Chiral Rabi model with a Stark term and a Kerr term: sixth level of a sector

A doublet (σz = ±1, σ₊ = σ₋† = |↑⟩⟨↓|) couples to untruncated oscillators a and b. In units of a's quantum,
H = a†a + b†b − 0.5σz a†a + 0.05a†²a² + 0.4(aσ₊ + a†σ₋) + 0.4(b†σ₊ + bσ₋).
Enclose the sixth-lowest eigenvalue E among the states that H connects to |0,0,↓⟩ (no quanta in a, none in b).

Bounds are rounded outwards (lower ones down, upper ones up). Gaps come from the printed numbers.

aσ₊ annihilates |0,0,↓⟩, and b†σ₊ and a†σ₋ alternately generate |0,0,↓⟩, |0,1,↑⟩, |1,1,↓⟩, |1,2,↑⟩, |2,2,↓⟩, …. In this chain d(n) = ⟨n|H|n⟩ and β(n) = ⟨n−1|H|n⟩², counting sites from 0.
|j,j,↓⟩: d(2j) = j + j + 0.5j + 0.05j(j−1) = 0.05j² + 2.45j, β(2j) = 0.16j.
|j,j+1,↑⟩: d(2j+1) = j + (j+1) − 0.5j + 0.05j(j−1) = 0.05j² + 1.45j + 1, β(2j+1) = 0.16(j+1).
Thus d = 0, 1, 2.5, 2.5, 5.1, 4.1, 7.8, 5.8, … and β = 0, 0.16, 0.16, 0.32, 0.32, 0.48, 0.48, 0.64, ….

For any weight q > 0, a link can lower the energy by at most qψ(n)² + (β/q)ψ(n−1)², by a completed square. So H ≥ diag R, with R(n) = d(n) − q(n) − β(n+1)/q(n+1) and q(0) = 0. For the tail, q(2j) = j and q(2j+1) = 0.4(j+1) give
R(2j) = 0.05j² + 2.45j − j − 0.4 = 0.05j² + 1.45j − 0.4,
R(2j+1) = 0.05j² + 1.45j + 1 − 0.4(j+1) − 0.16 = 0.05j² + 1.05j + 0.44.
Beyond site 10, R(n) ≥ R(11) = 6.94 ≥ x = 5.371, so there the pivots of H − x, eliminated inwards by p(n) = d(n) − x − β(n+1)/p(n+1), are at least q(n). From q(11) = 2.4, rounding down:
p(10): 8.129 − 0.96/2.4 → 7.729
p(9): 2.229 − 0.8/7.729 → 2.125
p(8): 5.229 − 0.8/2.125 → 4.852
p(7): 0.429 − 0.64/4.852 → 0.297
p(6): 2.429 − 0.64/0.297 → 0.274
p(5): −1.271 − 0.48/0.274 → −3.023
p(4): −0.271 + 0.48/3.023 → −0.113
p(3): −2.871 + 0.32/0.113 → −0.04
p(2): −2.871 + 0.32/0.04 → 5.129
p(1): −4.371 − 0.16/5.129 → −4.403
p(0): −5.371 + 0.16/4.403 → −5.335
With five negative pivots, Sylvester's law of inertia allows at most five levels below x, so E ≥ 5.371.

Cutting the chain after site 10 can only raise each level (Ritz). At x = 5.373, rounding up:
p(10): 8.127 → 8.127
p(9): 2.227 − 0.8/8.127 → 2.129
p(8): 5.227 − 0.8/2.129 → 4.852
p(7): 0.427 − 0.64/4.852 → 0.296
p(6): 2.427 − 0.64/0.296 → 0.265
p(5): −1.273 − 0.48/0.265 → −3.084
p(4): −0.273 + 0.48/3.084 → −0.117
p(3): −2.873 + 0.32/0.117 → −0.137
p(2): −2.873 + 0.32/0.137 → −0.537
p(1): −4.373 + 0.16/0.537 → −4.075
p(0): −5.373 + 0.16/4.075 → −5.333
Six are negative, so E < 5.373.

Likewise, with more digits and enough sites to converge, for levels 1 to 7:
level | uncoupled | lower | upper
1 | 0 | −0.1476 | −0.1475
2 | 1 | 1.0270 | 1.0271
3 | 2.5 | 1.9525 | 1.9526
4 | 2.5 | 3.0227 | 3.0228
5 | 4.1 | 3.6987 | 3.6988
6 | 5.1 | 5.3720 | 5.3721
7 | 5.8 | 5.5633 | 5.5634
Levels 6 and 7 stay at least 0.191 apart.

Levels 5 to 7 have the mean spacing D ≈ 0.932. Each row is a separate certificate, whose pivots keep more digits than the worked ones.
last site kept | lower (pivots) | upper (chain cut there) | gap/D | time
5 | 4.04 (tail) | 5.55 | 1.6 | 4 ms
6 | 4.04 (tail) | 5.51 | 1.6 | 4 ms
7 | 5.353 | 5.438 | 0.091 | 5 ms
9 | 5.37186 | 5.37234 | 5.2e-4 | 4 ms
10 | 5.372036 | 5.372052 | 1.7e-5 | 4 ms
12 | 5.3720424679 | 5.3720424753 | 7.9e-9 | 4 ms
(tail): set by the least R further out.

The uncertified eigenvector's largest weights are 62.3% on |3,4,↑⟩, 24.8% on |2,2,↓⟩ and 8.5% on |3,3,↓⟩, with ⟨a†a⟩ ≈ 2.74, ⟨b†b⟩ ≈ 3.39 and ⟨σz⟩ ≈ 0.298.